Forces and potentials from energy bounds for ¹A′ and ³A′ in He₂H³⁺ (isosceles triangle with apex angle 120°, R = 0.8 bohr)

Two electrons move in the continuum around fixed nuclei: He(1) and H are each a distance R from He(2), at an angle of 120°, where R = 0.8. In atomic units Ĥ = h₁ + h₂ + 1/r₁₂, with h = −∇²/2 − 2/r_He(1) − 2/r_He(2) − 1/r_H. Energies omit the nuclear repulsion, 2/0.8 + 4/0.8 + 2/1.386 ≈ 8.943. The point group is Cs, with He(1) at (0.58, 0, 0), He(2) at (−0.20, −0.19, 0) and H at (−0.75, 0.38, 0). In each of the sectors ¹A′ (totally symmetric) and ³A′, the levels are E₀ ≤ E₁ ≤ …, with each multiplet counted once. What does an enclosure of E₀ prove about the exact state?

Bounds are rounded outwards (lower ones and ρ down, upper ones up), and the factor 2λ + 2c − s is rounded up. Relative widths come from the printed numbers.

Certified lower bounds on the levels of h include −5.876 (1a′), −3.572 (2a′), −2.677 (3a′) and −2.114 (4a′). Their sums bound the levels of Ĥ, as the repulsion is positive. Bazley's projection, 1/r₁₂ ≥ (Q r₁₂ Q)⁻¹ with Q spanned by the pairs of 21 orbitals, restores part of it:

sector | some low configurations without repulsion | Bazley's E₀ ≥ | Bazley's E₁ ≥
¹A′ | (1a′)² −11.752, 1a′ 2a′ −9.448, 1a′ 3a′ −8.553 | −10.450 | −8.268
³A′ | 1a′ 2a′ −9.448, 1a′ 3a′ −8.553, 1a′ 4a′ −7.990 | −8.618 | −7.811

A normalized ψ of K correlated Gaussians has λ = ⟨Ĥ⟩ and r = (Ĥ − λ)ψ. Even with half its kinetic energy, h is certified to stay above −8.2. So with T the electrons' kinetic energy and any s > 0, Ĥ + c ≥ (T + s)/2 for c = 16.4 + s/2. Given ρ ≤ E₁ and μ ≥ ⟨r|(Ĥ + c)⁻¹|r⟩, the weighted Temple inequality bounds λ − E₀ by ε = μ(ρ + c)/(ρ − λ). Where Bazley's bound on E₀ is closer, ε is the distance to that. The part χ of ψ orthogonal to the exact state lies above ρ and has ⟨χ|Ĥ − E₀|χ⟩ ≤ ε, so ‖χ‖² ≤ b = ε/(ρ − λ) and ⟨χ|T|χ⟩ ≤ τ = 2ε + (2λ + 2c − s)b. By hydrogen's inequality ⟨χ|1/r|χ⟩ ≤ ‖χ‖‖∇χ‖, its 1/r₁₂ is at most √(bτ), and its Σ1/r over both electrons twice that. For an operator A ≥ 0, √⟨A⟩ obeys the triangle inequality, so the exact mean lies between the two values (√⟨ψ|A|ψ⟩ ± √⟨χ|A|χ⟩)², once the larger is divided by 1 − b. Each step is rounded outwards, with μ covering the rounding of λ, and each ± has one more unit in its last digit for the rounding of the root before it.

¹A′ has ρ = −8.268, s = 5 and c = 18.9. Some smaller bases give:

K | λ | μ | ε | b | τ | √(T in ψ) ± √τ | exact T
32 | −10.3678 | 0.00428 | 0.0217 | 0.0104 | 0.169 | 2.247 ± 0.413 | [3.3, 7.2]
64 | −10.36936 | 0.000578 | 0.00293 | 0.00140 | 0.0228 | 2.248 ± 0.152 | [4.3, 5.8]
128 | −10.369575 | 6.56×10⁻⁵ | 0.000332 | 0.000158 | 0.00258 | 2.2476 ± 0.0509 | [4.82, 5.29]

At K = 256 (46 s), λ = −10.3695963 and μ = 8.09×10⁻⁶. Rounding up, ε = 0.0000410, b = 0.0000410/2.1015963 = 1.96×10⁻⁵, τ = 2·0.0000410 + 12.07·1.96×10⁻⁵ = 0.000319 and √(bτ) = 7.91×10⁻⁵.

A | mean in ψ | its root ± √(bound in χ) | exact mean | relative width
T | 5.05191 | 2.2476 ± 0.0180 | [4.97, 5.14] | 3.4%
1/r₁₂ | 1.283836 | 1.13306 ± 0.00891 | [1.263, 1.305] | 3.3%
Σ1/r_He(1) | 3.36701 | 1.8349 ± 0.0127 | [3.320, 3.414] | 2.8%
Σ1/r_He(2) | 3.89733 | 1.9742 ± 0.0127 | [3.84, 3.95] | 2.8%
Σ1/r_H | 2.17668 | 1.4754 ± 0.0127 | [2.139, 2.215] | 3.5%

³A′ has ρ = −7.811, s = 5 and c = 18.9. Some smaller bases give:

K | λ | μ | ε | b | τ | √(T in ψ) ± √τ | exact T
32 | −8.5968 | 0.00680 | 0.0212 | 0.0270 | 0.464 | 2.394 ± 0.683 | [2.9, 9.8]
64 | −8.5995 | 0.00112 | 0.0158 | 0.0201 | 0.346 | 2.394 ± 0.590 | [3.2, 9.1]
128 | −8.59999 | 0.000121 | 0.00171 | 0.00217 | 0.0373 | 2.394 ± 0.195 | [4.8, 6.8]

At K = 256 (41 s), λ = −8.600032 and μ = 1.76×10⁻⁵. Rounding up, ε = 0.000248, b = 0.000248/0.789032 = 0.000315, τ = 2·0.000248 + 15.60·0.000315 = 0.00541 and √(bτ) = 0.00131.

A | mean in ψ | its root ± √(bound in χ) | exact mean | relative width
T | 5.73049 | 2.3938 ± 0.0737 | [5.38, 6.10] | 13%
1/r₁₂ | 0.81639 | 0.9035 ± 0.0363 | [0.75, 0.89] | 17%
Σ1/r_He(1) | 3.21080 | 1.7919 ± 0.0513 | [3.02, 3.40] | 12%
Σ1/r_He(2) | 3.23257 | 1.7979 ± 0.0513 | [3.05, 3.43] | 12%
Σ1/r_H | 2.26018 | 1.5034 ± 0.0513 | [2.10, 2.42] | 14%

The total energy E is E₀ ∈ [λ − ε, λ] plus the centres' own [8.9433, 8.9434]. The virial theorem gives the force on a uniform stretch, −R dE/dR = E + ⟨T⟩:

state | E | E + ⟨T⟩ | dE/dR | the frame tends to
¹A′ | [−1.4264, −1.4261] | [3.5436, 3.7139] | [−4.65, −4.42] | expand
³A′ | [0.3430, 0.3434] | [5.7230, 6.4434] | [−8.06, −7.15] | expand

The exact means are ordered (with overlapping ones in braces) as follows.
T: ¹A′ < ³A′
1/r₁₂: ³A′ < ¹A′
Σ1/r_He(1): {³A′, ¹A′}
Σ1/r_He(2): ³A′ < ¹A′
Σ1/r_H: {³A′, ¹A′}